Moment hierarchy for the spin-1/2 XY model in a field on the stacked kagome lattice, J = (1, 1), h = 2

Spins 1/2 with Pauli matrices X, Y, Z sit on the infinite stacked kagome lattice (identical layers directly above each other). Its 3D cell has three sites (A1 to A3), and A2(0,1,0) is A2 shifted by (0,1,0) cells. Each cell's nine bonds form two symmetry classes:
class 1, J₁ = 1: A1–A2, A1–A2(0,1,0), A1–A3, A1–A3(−1,1,0), A2–A3, A2–A3(−1,0,0) (in a layer, making sheets)
class 2, J₂ = 1: A1–A1(0,0,1), A2–A2(0,0,1), A3–A3(0,0,1) (between layers, making chains)
H = Σ J (XᵢXⱼ + YᵢYⱼ) − h Σ Zᵢ counts each bond once, with h = 2. Bound the ground-state energy per site, e.

Bounds and proved ranges are rounded outwards (lower ends down, upper ends up), and a tiny safety margin can shift even round values. Gaps and percentages come from the printed numbers.

Let t₁, t₂ be the means of ⟨XX + YY⟩ over each class and m that of ⟨Z⟩ over the sites. Then e = 2t₁ + t₂ − 2m. Averaged over spin rotations about z, a bond has ⟨XX⟩ = ⟨YY⟩ = t/2. Squares give a first bound. Products are symmetrized, so that anticommuting strings cancel, and a string outside H is bounded by ±1.
Call A1 site 0 and A2, A3, A2(0,1,0), A3(−1,1,0), A1(0,0,1), A1(0,0,−1) sites 1 to 6, with T₁ = X₀X₁+X₀X₂+X₀X₃+X₀X₄+Y₀Y₁+Y₀Y₂+Y₀Y₃+Y₀Y₄, T₂ = X₀X₅+X₀X₆+Y₀Y₅+Y₀Y₆ and T₃ = Z₀. For V = −2.28 − 0.24 T₁ − 0.25 T₂ + T₃,
  0 ≤ V² = 5.1984 + 1.0944 T₁ + 1.14 T₂ − 4.56 T₃ + 0.0576 T₁² + 0.12 T₁T₂ − 0.48 T₁T₃ + 0.0625 T₂² − 0.5 T₂T₃ + T₃².
On average T₁ = 4t₁, T₂ = 2t₂, T₃ = m, T₁² ≤ 32 + 4t₁, T₁T₂ ≤ 16, T₁T₃ = 0, T₂² ≤ 12, T₂T₃ = 0 and T₃² = 1, so 4.608 t₁ + 2.28 t₂ − 4.56 m ≥ −10.7116.
Multiplying by 0.434 gives e ≥ −4.64884 + R, with the remainder R = 0.00013 t₁ + 0.01048 t₂ − 0.02096 m (rounded away from zero). Since t₁ ≥ −2, t₂ ≥ −2 and m ≤ 1, R ≥ −0.04218. So e ≥ −4.6911.

Any state bounds e from above. These repeat a unit along the given cell vectors, perhaps with commuting or disjoint gates on top, so that interval arithmetic can evaluate them on the infinite lattice.
optimized unit | repeated by | e ≤
six unentangled spins | (1,0,0) (0,1,0) (0,0,2) | −2.5 + 10⁻⁶
six spins with 18 commuting gates exp(−iθSᶻSᶻ), one a bond, in local axes | (1,0,0) (0,1,0) (0,0,2) | −2.5656
one 12-site cluster | (1,0,0) (0,1,0) (0,0,4) | −2.5499
one 12-site cluster joined by four 3-site gates | (1,0,0) (0,1,2) (0,1,−2) | −2.5648

The matrix ⟨P†Q⟩ over any list of operators is positive semidefinite in every state. A ground state averaged over symmetries keeps its energy, so entries can be equated under translations and 24 point operations, and many vanish or coincide by spin symmetries and time reversal. Optimizing over the remaining entries, or moments, is a semidefinite program, whose dual certificate is verified in interval arithmetic. The list is centred on A1, with 1 included, and reach is the sum of an operator's sites' distances from the centre, in bonds. For example, with A1, A2, A1(0,0,1), A3 as sites 0 to 3, the matrix's real part includes
P \ Q | X₀ | X₁ | X₂ | iZ₀Y₂ | iZ₀Y₃
X₀ | 1 | (1/2)t₁ | (1/2)t₂ | (1/2)t₂ | (1/2)t₁
X₁ | (1/2)t₁ | 1 | ⟨X₁X₂⟩ | 0 | 0
X₂ | (1/2)t₂ | ⟨X₁X₂⟩ | 1 | −⟨Z₀Z₂⟩ | 0
iZ₀Y₂ | (1/2)t₂ | 0 | −⟨Z₀Z₂⟩ | 1 | ⟨X₁X₂⟩
iZ₀Y₃ | (1/2)t₁ | 0 | 0 | ⟨X₁X₂⟩ | 1

rung | operators added (how many) | moments | e ≥ | relative gap to −2.5656 | uncertified t₁, t₂, m | seconds
1 | X, Y, Z to reach 1 (21); H's own bond strings to reach 1 (12) | 19 | −3.2050 | 25% | −0.65, −1.24, 0.33 | <0.1
2 | X, Y, Z to reach 2 (75); H's own bond strings to reach 3 (68) | 186 | −3.1916 | 24% | −0.61, −1.23, 0.38 | 0.1
3 | other Pauli strings on bonds to reach 2 (56) | 287 | −2.7945 | 8.9% | −0.47, −1.06, 0.39 | 0.2
4 | products of spins two steps apart to reach 2 (279) | 959 | −2.7164 | 5.9% | −0.47, −1.00, 0.39 | 2
5 | X, Y, Z to reach 3 (195); H's own bond strings to reach 4 (84); other Pauli strings on bonds to reach 4 (294); products of spins two steps apart to reach 3 (423) | 3567 | −2.6924 | 4.9% | −0.46, −0.98, 0.40 | 25

Starting from rung 4's −2.7164, each group of operators is either dropped or extended by one shell, and the extensions' gains were used to choose rung 5:
operators | e ≥ if dropped | next reach (how many) | moments | e ≥ if extended
X, Y, Z | −2.7481 | 3 (195) | 1474 | −2.7115
H's own bond strings | −2.7921 | 4 (84) | 1056 | −2.7132
other Pauli strings on bonds | −2.7653 | 3 (238) | 1667 | −2.7054
products of spins two steps apart | −2.7945 | 3 (423) | 1628 | −2.7072
Dropping products of spins two steps apart costs most, 0.0781 or 52% of that rung's gap. Of the extensions that were run, that of other Pauli strings on bonds gains most, 0.011 or 7.3% of that rung's gap.

Rung 5 raises the −4.6911 worked out above to −2.6924, with a separate certificate that isn't printed. So −2.6924 ≤ e ≤ −2.5656, which is 0.0656 to 0.1924 below the unentangled state's −2.5. Diagonalizing 12 sites with periods (1,0,1) (1,−1,−1) (0,1,−2) gives an uncertified −2.4989, which the upper bound rules out for the infinite lattice. Minimizing and maximizing a mean under rung 4 and e ≤ −2.5656 bounds it too.
symmetry-averaged mean | rung 5, uncertified | best trial state | proved range
t₁ | −0.456 | −0.400 | −0.584 to −0.293
t₂ | −0.985 | −0.853 | −1.249 to −0.610
m | 0.398 | 0.456 | 0.134 to 0.662
XX on A1–A2(0,0,1) (2 steps) | 0.207 | not run | 0.141 to 0.261
XX on A1–A2(1,0,0) (2 steps) | 0.100 | not run | −0.294 to 0.520
XX on A1–A1(1,0,0) (3 steps) | −0.087 | not run | −0.830 to 0.790
XX on A1–A2(1,0,1) (3 steps) | −0.102 | not run | not run
XX on A1–A1(1,0,1) (4 steps) | 0.096 | not run | not run

At other values of h, rung 4 and a state with commuting gates, its repeating unit and angles chosen afresh for each row, give these bounds, beside the rung's uncertified means:
h | e ≥ | e ≤ | relative gap | t₁ | t₂ | m | XX on A1–A2(0,0,1)
0.5 | −2.3719 | −2.1450 | 11% | −0.55 | −1.23 | 0.08 | 0.24
1 | −2.4352 | −2.2280 | 9.3% | −0.54 | −1.18 | 0.18 | 0.23
1.5 | −2.5487 | −2.3676 | 7.6% | −0.51 | −1.11 | 0.28 | 0.23
2.5 | −2.9415 | −2.8246 | 4.1% | −0.40 | −0.86 | 0.51 | 0.19
3 | −3.2279 | −3.1474 | 2.6% | −0.32 | −0.68 | 0.64 | 0.15
4 | −4.0001 | −3.9999 | 0.0050% | −0.14 | −0.27 | 0.86 | 0.07